The first gap of the optical superlattice −0.6 cos 2x + 1.5 cos 4x

An atom on the infinite line has H = −d²/dx² + V with V = −0.6 cos 2x + 1.5 cos 4x, of period π, in recoil units. Bound the gap between bands 1 and 2.

Bounds are rounded outwards (lower ones down, upper ones up). Percentages, and bounds on the gap for this V, come from the printed numbers.

V is even, so by Floquet theory gap n lies between the levels aₙ and bₙ that grow out of cos nx and sin nx. Here they are a₁ and b₁, of antiperiod π. Subdividing the period proves V ≥ v = −1.54, against −2.1 from the amplitudes alone.

a₁ is the lowest level among cos x, cos 3x, cos 5x, …, where
V cos x = −0.3 cos x + 0.45 cos 3x + 0.75 cos 5x
V cos 3x = 0.45 cos x − 0.3 cos 5x + 0.75 cos 7x
V cos 5x = 0.75 cos x − 0.3 cos 3x − 0.3 cos 7x + 0.75 cos 9x
Twice the mean of f(H − E)g, for f and g up to cos 5x, is the matrix

  [0.7 − E, 0.45, 0.75]
  [0.45, 9 − E, −0.3]
  [0.75, −0.3, 25 − E]

At E = 0.6517 its pivots in Gaussian elimination (exact in sign) are 0.0483, 4.16 and −0.0772. As one is negative, min–max gives a₁ < 0.6517. On the omitted waves H − E ≥ q² + v − E, where q ≥ 7 is the wave number. So the Schur complement is at least the matrix minus Σ uuᵀ/(q² + v − E), with u each wave's column of couplings. For the lower bound take E = 0.6515:

omitted | u | denominator
cos 7x | (0, 0.75, −0.3) | 49 − 1.54 − 0.6515 = 46.8085
cos 9x | (0, 0, 0.75) | 81 − 1.54 − 0.6515 = 78.8085

The entries that change are
(2, 2): 8.3485 − 0.5625/46.8085 ≈ 8.33648
(2, 3): −0.3 + 0.225/46.8085 ≈ −0.29519
(3, 3): 24.3485 − 0.09/46.8085 − 0.5625/78.8085 ≈ 24.33944

The pivots become 0.0485, 4.16 and 0.0962. As none is negative, a₁ ≥ 0.6515.

b₁ is the lowest level among sin x, sin 3x, sin 5x, …, where
V sin x = 0.3 sin x − 1.05 sin 3x + 0.75 sin 5x
V sin 3x = −1.05 sin x − 0.3 sin 5x + 0.75 sin 7x
V sin 5x = 0.75 sin x − 0.3 sin 3x − 0.3 sin 7x + 0.75 sin 9x
Up to sin 5x the matrix is

  [1.3 − E, −1.05, 0.75]
  [−1.05, 9 − E, −0.3]
  [0.75, −0.3, 25 − E]

At E = 1.1387 its pivots are 0.161, 1.03 and −0.0863. As one is negative, b₁ < 1.1387. For the lower bound take E = 1.1383:

omitted | u | denominator
sin 7x | (0, 0.75, −0.3) | 49 − 1.54 − 1.1383 = 46.3217
sin 9x | (0, 0, 0.75) | 81 − 1.54 − 1.1383 = 78.3217

The entries that change are
(2, 2): 7.8617 − 0.5625/46.3217 ≈ 7.849557
(2, 3): −0.3 + 0.225/46.3217 ≈ −0.295143
(3, 3): 23.8617 − 0.09/46.3217 − 0.5625/78.3217 ≈ 23.852575

The pivots become 0.162, 1.03 and 0.0801. As none is negative, b₁ ≥ 1.1383.

So 0.4866 ≤ b₁ − a₁ ≤ 0.4872. With other numbers of waves in each sector:

waves | a₁ | b₁ | uncertainty/gap | time
1 | [0.645, 0.701] | [1.10, 1.31] | 55% | 2 ms
2 | [0.649, 0.676] | [1.136, 1.160] | 10% | 2 ms
3 | [0.651595, 0.651624] | [1.13837, 1.13863] | 0.059% | 2 ms
4 | [0.6515959, 0.6516031] | [1.1383784, 1.1383844] | 0.0027% | 2 ms
5 | [0.65159606, 0.65159607] | [1.13837857, 1.13837861] | 1.0×10⁻⁵% | 2 ms

The gap therefore lies in [0.48678250, 0.48678255].

A band's Wannier function is centred on x = 0 if its two edges have the same parity, and on π/2 otherwise (Kohn, Zak). Certified with up to 24 waves, and rounded outwards:

band | bottom | top | centre
1 | a₀ ≥ −0.11 | a₁ ≤ 0.66 | 0
2 | b₁ ≥ 1.13 | b₂ ≤ 3.23 | 0
3 | a₂ ≥ 4.75 | a₃ ≤ 9.01 | 0

Changing one amplitude:

amplitude of cos 4x | a₁ − b₁
−1.5 | [−0.708, −0.707]
0 | [−0.600, −0.599]
0.75 | [−0.543, −0.542]
1.5 | [−0.487, −0.486]
3 | [−0.383, −0.382]
4.5 | [−0.294, −0.293]